Ising model on the tetragonal hyperhoneycomb net, with J₁, J₁′, J₂′ and h

The infinite tetragonal hyperhoneycomb net has sites (0,1,−1), (0,0,0), (0,0,2), (1,0,3), repeated with periods (2,0,0), (0,2,0) and (1,1,6), with metric R² = 3x² + 3y² + z². Each site has a spin σ = ±1, and H = Σ J σᵢσⱼ − Σ h σᵢ, counting each pair once, with couplings labelled by symmetry class.

class | R² | example | pairs per site
1 | 4 | (0,1,−1) to (0,0,0), Δz = ±1 | 1
1′ | 4 | (0,0,0) to (0,0,2), Δz = ±2 | 1/2
2′ | 12 | (0,0,0) to (0,2,0), ends share 1 class-1 neighbour | 1

Bound the ground-state energy per site, E₀, for (J₁, J₁′, J₂′, h) = (3, 2, 1, 6), (2, −2, 1, 2), (−12, −8, 13, 13) and (−5, 3, 1, 2).

With spatial averages M = ⟨σ⟩ and C = ⟨σᵢσⱼ⟩, the energy per site is E = J₁C₁ + (1/2)J₁′C₁′ + J₂′C₂′ − hM. An inequality that holds in every state of a small cluster can be averaged over all the cluster's symmetry images. That makes it a linear constraint on these moments in any configuration, periodic or not. Below, a, b, c, … are the values on a cluster's sites, in order, and brackets give the classes of their pairs. Each step adds a constraint that the last optimum violates, and minimizes E again. The steps were picked from a wider search, with the final certificate known.

For (3, 2, 1, 6), E = −6M + 3C₁ + C₁′ + C₂′. Term by term, E ≥ −11 at the moments (M, C₁, C₁′, C₂′) = (1, −1, −1, −1).
On the pair a (0,1,−1), b (0,0,0) [in class 1], L₁ = ⟨(1−a)(1−b)⟩ = 1 − 2M + C₁ ≥ 0. It was −2 at the last optimum; now linear programming gives E ≥ −5 at (1, 1, −1, −1).
On (0,0,0), (0,2,0) [in class 2′], L₂ = ⟨(1−a)(1−b)⟩ = 1 − 2M + C₂′ ≥ 0. It was −2, but (0, −1, −1, −1) still reaches −5.
On the triangle a (0,1,−1), b (0,0,0), c (0,2,0) [ab, ac in class 1; bc in 2′], ⟨(a+b+c)²⟩ = 3 + 4C₁ + 2C₂′ ≥ 1, as the sum is odd, so L₃ = 1 + 2C₁ + C₂′ ≥ 0. It was −2; now E ≥ −13/3 at (1/3, −1/3, −1, −1/3).
On (0,0,0), (0,0,2) [in class 1′], L₄ = ⟨(1−a)(1−b)⟩ = 1 − 2M + C₁′ ≥ 0. It was −2/3; now E ≥ −11/3 at (1/3, −1/3, −1/3, −1/3).
The certificate is E + 11/3 = (5/3)L₁ + (1/3)L₂ + (2/3)L₃ + L₄, in which no term is negative. From above, a search of periodic cells suggests σ = −1 only where 4x + 2y + z ≡ 0, 5, 10, 11 mod 12 (12-site cell). Per cell 8 of 12, 4 of 6 and 8 of 12 pairs are antiparallel, which matches the optimum, so E₀ = −11/3.
Relative to the ordering energy (a uniformly random configuration’s energy minus this one’s), 11/3, the gap went 200%, 36%, 36%, 18%, 0, and dropping one constraint reopens it to 91% (L₁), 9.1% (L₂), 36% (L₃) or 18% (L₄). For general couplings the multipliers are (J₁ − J₁′ − 2J₂′ + h)/3 on L₁, (4J₂′ + h − 2J₁ − J₁′)/6 on L₂, (2J₁ + J₁′ + 2J₂′ − h)/6 on L₃ and J₁′/2 on L₄. Varying h alone, the proof holds for 4 ≤ h ≤ 10. Below 4 the structure is beaten by σ = −1 only where z ≡ 0 mod 3 (4-site cell), with moments (0, −1, −1, 1). Above 10 it is beaten by σ = +1 everywhere, with moments (1, 1, 1, 1).

For (2, −2, 1, 2), E = −2M + 2C₁ − C₁′ + C₂′. With L₁ to L₄, E ≥ −8/3 at (1/3, −1/3, 1, −1/3).
The certificate is E + 8/3 = (2/3)L₁ + (1/3)L₂ + (2/3)L₃ + (1 − C₁′). Take σ = −1 only where x − y ≡ 0 mod 3 (12-site cell). Per cell 8 of 12, 0 of 6 and 8 of 12 pairs are antiparallel, which matches the optimum, so E₀ = −8/3.
Relative to the ordering energy, 8/3, dropping one constraint reopens the gap to 50% (L₁), 13% (L₂) or 50% (L₃). As C₁ = −1/3 + (1/3)L₁ − (1/3)L₂ + (1/3)L₃, any configuration within ε of E₀ has −1/3 − ε ≤ C₁ ≤ −1/3 + (1/2)ε.

For (−12, −8, 13, 13), E = −13M − 12C₁ − 4C₁′ + 13C₂′. With L₁ to L₄, E ≥ −29 at (0, 1, 1, −1).
On the sites of L₃, (b+c−a)² ≥ 1 gives L₅ = 1 − 2C₁ + C₂′ ≥ 0. It was −2; now E ≥ −17 at (0, 0, 1, −1).
The certificate is E + 17 = (13/2)L₂ + 6L₅ + 4(1 − C₁′) + (1/2)(1 + C₂′). Take σ = −1 only where x − y ≡ 0, 3 mod 4 (8-site cell). Per cell 4 of 8, 0 of 4 and 8 of 8 pairs are antiparallel, which matches the optimum, so E₀ = −17.
Relative to the ordering energy, 17, the gap went 71%, 0, and dropping one constraint reopens it to 38% (L₂) or 71% (L₅). The simpler choice of σ = +1 everywhere has moments (1, 1, 1, 1), so the certificate's nonzero term is 1 + C₂′ = 2, and it lies (1/2)·2 = 1 above the lower bound.

For (−5, 3, 1, 2), E = −2M − 5C₁ + (3/2)C₁′ + C₂′. With L₁ to L₅, E ≥ −11/2 at (0, 1, −1, 1).
The certificate is E + 11/2 = L₄ + L₅ + 3(1 − C₁) + (1/2)(1 + C₁′). Take σ = −1 only where 2x + z ≡ 0, 3 mod 4 (4-site cell). Per cell 0 of 4, 2 of 2 and 0 of 4 pairs are antiparallel, which matches the optimum, so E₀ = −11/2.
Relative to the ordering energy, 11/2, dropping one constraint reopens the gap to 36% (L₄) or 36% (L₅). For general couplings the multipliers are h/2 on L₄, J₂′ on L₅, −J₁ − 2J₂′ on (1 − C₁) and (J₁′ − h)/2 on (1 + C₁′). Varying h alone, the proof holds for 0 ≤ h ≤ 3. Above 3 the structure is beaten by σ = +1 everywhere, with moments (1, 1, 1, 1).

The searches whose results were kept took 0.5 s.